Bounds from closed walks for the Hubbard model on the rectangular lattice at n = 1

Spin-½ electrons move on an infinite two-dimensional lattice. The bond vectors, in the lattice basis, are of two types:
  α (chains): (1,0), with t = 1
  β (between chains): (0,1), with t = 0.8
Each site has four bonds.

  H = −Σ_bonds t T_ij + Σ_sites U d_i,

with T_ij = Σ_σ (c†_iσ c_jσ + h.c.), n_i = n_i↑ + n_i↓ and d_i = n_i↑ n_i↓. Here U = 6. There is n = 1 electron per site, and e is the ground-state energy per site. What do closed walks prove about e and ⟨d⟩?

Bounds are rounded outwards (lower ones down, upper ones up). Gaps come from the printed bounds, as does the percentage after “at least”, which is rounded down.

The Langer–Mattis bound. The lattice is bipartite, so averaging over particle–hole conjugation makes every ⟨n_iσ⟩ = ½. Then b_iσ = (2n_i,−σ − 1)c_iσ has {b, b†} = 1 and ⟨{c, b†}⟩ = 0, so c and b obey Pauli's principle as two orbitals would. Since d = (c†b + b†c)/4 + n_σ/2, H is quadratic in them apart from U/4 per site, and a level ε of the hopping matrix gives the block [[ε, 0.75], [0.75, 0]] for each spin. Filling the negative levels gives
  e ≥ 1.5 − avg √(ε² + 2.25),
where avg is the mean over that matrix's spectrum. The Fermi sea in a staggered magnetic field ±Δ has ⟨d_i⟩ = ¼ − m_i², m_i being its staggered shift of ⟨n_i↑⟩. With |U|m² ≥ 2Δm − Δ²/|U|,
  e ≤ 1.5 + Δ²/6 − avg √(ε² + Δ²).

The band is ε = −2 cos k₁ − 1.6 cos k₂. Let w count the walks of j steps to each site, weighted by the product of their t. Then Σw², averaged over the start, is M_2j = avg ε^2j.
  From the origin, by j:
    1: 1 on (−1,0), (1,0); 0.8 on (0,−1), (0,1). Σw² = 3.28.
    2: 3.28 on (0,0); 1.6 on (−1,−1), (−1,1), (1,−1), (1,1); 1 on (−2,0), (2,0); 0.64 on (0,−2), (0,2). Σw² = 23.8176.
    3: 6.84 on (−1,0), (1,0); 6.336 on (0,−1), (0,1); 2.4 on (−2,−1), (−2,1), (2,−1), (2,1); 1.92 on (−1,−2), (−1,2), (1,−2), (1,2); 1 on (−3,0), (3,0); 0.512 on (0,−3), (0,3). Σw² = 214.17088.
    4: 23.8176 on (0,0); 15.744 on 4 sites; 11.68 on (−2,0), (2,0); 9.3184 on (0,−2), (0,2); 3.84 on 4 sites; 3.2 on 4 sites; 2.048 on 4 sites; 1 on (−4,0), (4,0); 0.4096 on (0,−4), (0,4). Σw² ≈ 2124.3.
    5: 60.688 on (−1,0), (1,0); 57.9968 on (0,−1), (0,1); 31.36 on 4 sites; 27.392 on 4 sites; 17.8 on (−3,0), (3,0); 11.8784 on (0,−3), (0,3); 6.4 on 4 sites; 5.12 on 4 sites; 4 on 4 sites; 2.048 on 4 sites; 1 on (−5,0), (5,0); 0.32768 on (0,−5), (0,5). Σw² ≈ 22296.
Carried on to j = 6, this gives M_2 = 3.28, M_4 = 23.8176, M_6 = 214.17088, M_8 ≈ 2124.3, M_10 ≈ 22296 and M_12 ≈ 242770. Numbers marked ≈ are rounded from exact fractions, which the later steps use.

In x = ε², the square root has negative even derivatives and positive odd ones. So Gauss's quadrature overestimates its mean, and Radau's, with an extra node at x = 0, underestimates it.
  One Gauss node, at M_2: e ≥ 1.5 − √(3.28 + 2.25) ≥ −0.8516.
  One Radau node, at M_4/M_2 = 7443/1025 with weight M_2²/M_4 = 3362/7443, and Δ = 2.6: 1.5 + 169/150 − (4081/7443) × 2.6 − (3362/7443)√(7443/1025 + 6.76) gives e ≤ −0.4903.
More nodes are zeros of the orthogonal polynomials P_(j+1) = εP_j − a_j P_(j−1), with a_j = 3.28, 4081/1025, ≈3.1564, ≈3.3895, ≈3.2430, ≈3.2598. An equation with ≈ has rounded coefficients, and the nodes solve the exact one. Each sum is of weight × square root, and its bound is certified from unrounded values.
  Gauss, to M_6: x² − 10.418x + 10.353 ≈ 0 at 1.11260 and 9.30528; 0.73545 × 1.83374 + 0.26455 × 3.39931 ≈ 2.24791, so e ≥ −0.7480.
  Radau, to M_8, Δ = 2.6: x² − 13.807x + 34.966 ≈ 0 at 3.34066 and 10.46671; 0.38595 × 2.60000 + 0.44163 × 3.17815 + 0.17242 × 4.15051 ≈ 3.12267, so e ≤ −0.4960.
  Gauss, to M_10: x³ − 17.05x² + 68.751x − 33.575 ≈ 0 at 0.56486, 5.32655 and 11.15894; 0.57852 × 1.67775 + 0.30006 × 2.75255 + 0.12142 × 3.66182 ≈ 2.24116, so e ≥ −0.7412.
  Radau, to M_12, Δ = 2.6: x³ − 20.31x² + 113.76x − 147.56 ≈ 0 at 1.85574, 6.85490 and 11.59954; 0.29813 × 2.60000 + 0.39201 × 2.93526 + 0.21955 × 3.68984 + 0.09031 × 4.28480 ≈ 3.12285, so e ≤ −0.4961.
Walks of 16 steps give −0.7405 ≤ e ≤ −0.4961, and of 24 or 32 steps give −0.7404 ≤ e ≤ −0.4961, in <0.1 s. By Radau's rule the lower formula is at most −0.7403.

Anderson's bound instead spreads one cell of H − μN over equivalent terms of an operator h on the sites 01 02 10 11 12 21, numbered from 1, and takes its lowest level over all particle numbers. Sites are named by position, so 10 is the site at (1,0). The best weights, at μ = 3, round to
  h = −0.51 T_14 − 0.09 T_25 − 0.4 T_46 − 0.11 T_12 − 0.29 T_34 − 0.4 T_45 + 0.63 d_1 + 0.36 d_2 − 0.04 d_3 + 4.55 d_4 + 0.25 d_5 + 0.25 d_6 − 0.31 n_1 − 0.18 n_2 + 0.02 n_3 − 2.27 n_4 − 0.13 n_5 − 0.13 n_6.
With 0, 1, 2, … electrons the lowest levels are about 0.00, −2.55, −3.33, −3.56, −3.72, −3.826, −3.827, −3.827, −3.73, −3.57, −3.34, −2.56, 0.00. The proved minimum gives e ≥ −3.8272 + 3 = −0.8272. A separate certificate, not shown, has less rounded coefficients, and its own minimum over all particle numbers gives −0.8271.
Below, U varies, and the best bounds' gap is relative to |upper bound|.
U | Langer–Mattis | cluster | upper bound | gap
1.5 | −1.1985 | −1.4745 | −1.1124 | 7.7%
3 | −1.0004 | −1.2092 | −0.8167 | 22%
6 | −0.7404 | −0.8271 | −0.4961 | 49%
12 | −0.4701 | −0.4410 | −0.2660 | 66%
24 | −0.2611 | −0.2040 | −0.1356 | 50%
The cluster is better at U = 12 and 24. At large U the two formulas tend to −6.56/|U| and −3.28/|U|.

At U = 6, a matrix-product state of bond dimension 120 on independent strips improves the upper bound to −0.5049, so at least 3% of the gap between the two 32-step bounds lies on the upper side. Thus −0.7404 ≤ e ≤ −0.5049. The lower bound comes from walks of 32 steps, by a separate certificate that is not shown. Since e is concave in U with slope ⟨d⟩, the chord to U = 24 gives ⟨d⟩ ≥ (−0.2040 + 0.5049)/18 ≥ 0.016, and that to U = 1.5 gives ⟨d⟩ ≤ (−0.5049 + 1.1985)/4.5 ≤ 0.155. Uncertified, the lower formula's slope is 0.067, and the best trial state has 0.062.